The magnetization curve of the spin-(½, 3/2, 1) Heisenberg twisted AB₂ chain

Each cell n ∈ ℤ has spins aₙ, bₙ and cₙ of lengths ½, 3/2 and 1 (ħ = 1), and

H = H₀ − h Sᶻ_total, with H₀ = Σₙ [−aₙ·bₙ − cₙ·aₙ₊₁ + 0.75 (aₙ·cₙ + bₙ·aₙ₊₁)].

Bound M, the ground state's Sᶻ per cell, for h ≥ 0.

Bounds on energies, M and h are rounded outwards (lower ones down, upper ones up). Widths come from the printed bounds.

Let e(h) be the ground-state energy per cell. At h = 1, the translates of

K = −a₂·b₂ − c₁·a₂ + 0.75 a₂·c₂ + 0.75 b₁·a₂ − aᶻ₂ − 0.7 bᶻ₁ − 0.3 bᶻ₂ − 0.3 cᶻ₁ − 0.7 cᶻ₂

add up to H. The lowest sectors of K begin at −3.383 for total Sᶻ = 3/2 (43 states), −3.566 for 5/2 (28), −3.695 for 7/2 (14) and −3.7083 for 9/2 (5). So e(1) ≥ −3.709.

Below, L ≤ e comes in the same way from clusters of up to eight spins, with optimized weights. These are separate certificates, which are not printed, and L(1) = −3.663 improves on the bound from K. A matrix-product state with ⟨H₀⟩ ≤ ε and magnetization m (both rounded safely) gives e ≤ U = ε − hm, rounded up. Reversing all spins shows that M ≥ 0 for h > 0. A ground state at h is a trial state at h′, so (h′ − h)M ≤ U(h) − L(h′), and the best h′ on each side gives the last column. A cluster certificate proves M = 3 for h > 1.598.

h | ε | m | U | L | proved M
0 | −2.4271 | 0 | −2.4271 | −2.481 | within ±0.52
0.2 | −2.3722 | 0.5196 | −2.4761 | −2.53 | 0 to 1.05
0.4 | −2.2118 | 1.0582 | −2.635 | −2.685 | 0.52 to 1.54
0.6 | −1.9928 | 1.4998 | −2.8926 | −2.942 | 1.03 to 1.93
0.8 | −1.7582 | 1.8373 | −3.228 | −3.277 | 1.43 to 2.18
1 | −1.5289 | 2.093 | −3.6219 | −3.663 | 1.72 to 2.41
1.2 | −1.2532 | 2.3435 | −4.0654 | −4.103 | 2.01 to 2.60
1.4 | −0.9123 | 2.6055 | −4.56 | −4.584 | 2.28 to 2.77
1.6 | −0.3125 | 3 | −5.1125 | −5.1125 | 3

The trial magnetization rises at every step of this grid until it saturates.

At h = 0.8, the rows 0.6 and 1 give (−2.942 + 3.228)/0.2 ≤ M ≤ (−3.228 + 3.663)/0.2. That interval depends on the cluster (a run of sites in the order a₁, b₁, c₁, a₂, …) as follows. The row b₁…c₂ beats the −3.709 of K on the same cluster, because K has simple weights in place of the optimal ones.

best of up to three clusters of each length, by the sum of both L | L(0.6) | L(1) | M(0.8) | width, as a part of saturation | time
a₁…a₂ | −3.177 | −3.769 | 0.25 to 2.71 | 82% | 0.05 s
b₁…c₂ | −2.968 | −3.706 | 1.30 to 2.39 | 36% | 0.07 s
b₁…a₃ | −2.967 | −3.696 | 1.30 to 2.34 | 35% | 0.2 s
a₁…a₃ | −2.946 | −3.675 | 1.41 to 2.24 | 28% | 0.3 s
first table (up to 8 spins) | −2.942 | −3.663 | 1.43 to 2.18 | 25% | 2 s

The rounded table can't prove an exactly flat plateau, but it limits how wide one can be. A state of magnetization M has ⟨H₀⟩ ≥ L + hM for every row of the first table. To be a ground state it must lie at or below every trial energy, which is possible only between the fields listed here for chosen values of M.

M | ⟨H₀⟩ ≥ | lowest h | highest h
0 | −2.481 | 0 | (−2.3722 + 2.481)/0.5196 ≤ 0.21
1 | −2.285 | (−2.285 + 2.3722)/(1 − 0.5196) ≥ 0.18 | (−1.9928 + 2.285)/(1.4998 − 1) ≤ 0.59
2 | −1.663 | (−1.663 + 1.9928)/(2 − 1.4998) ≥ 0.65 | (−1.2532 + 1.663)/(2.3435 − 2) ≤ 1.20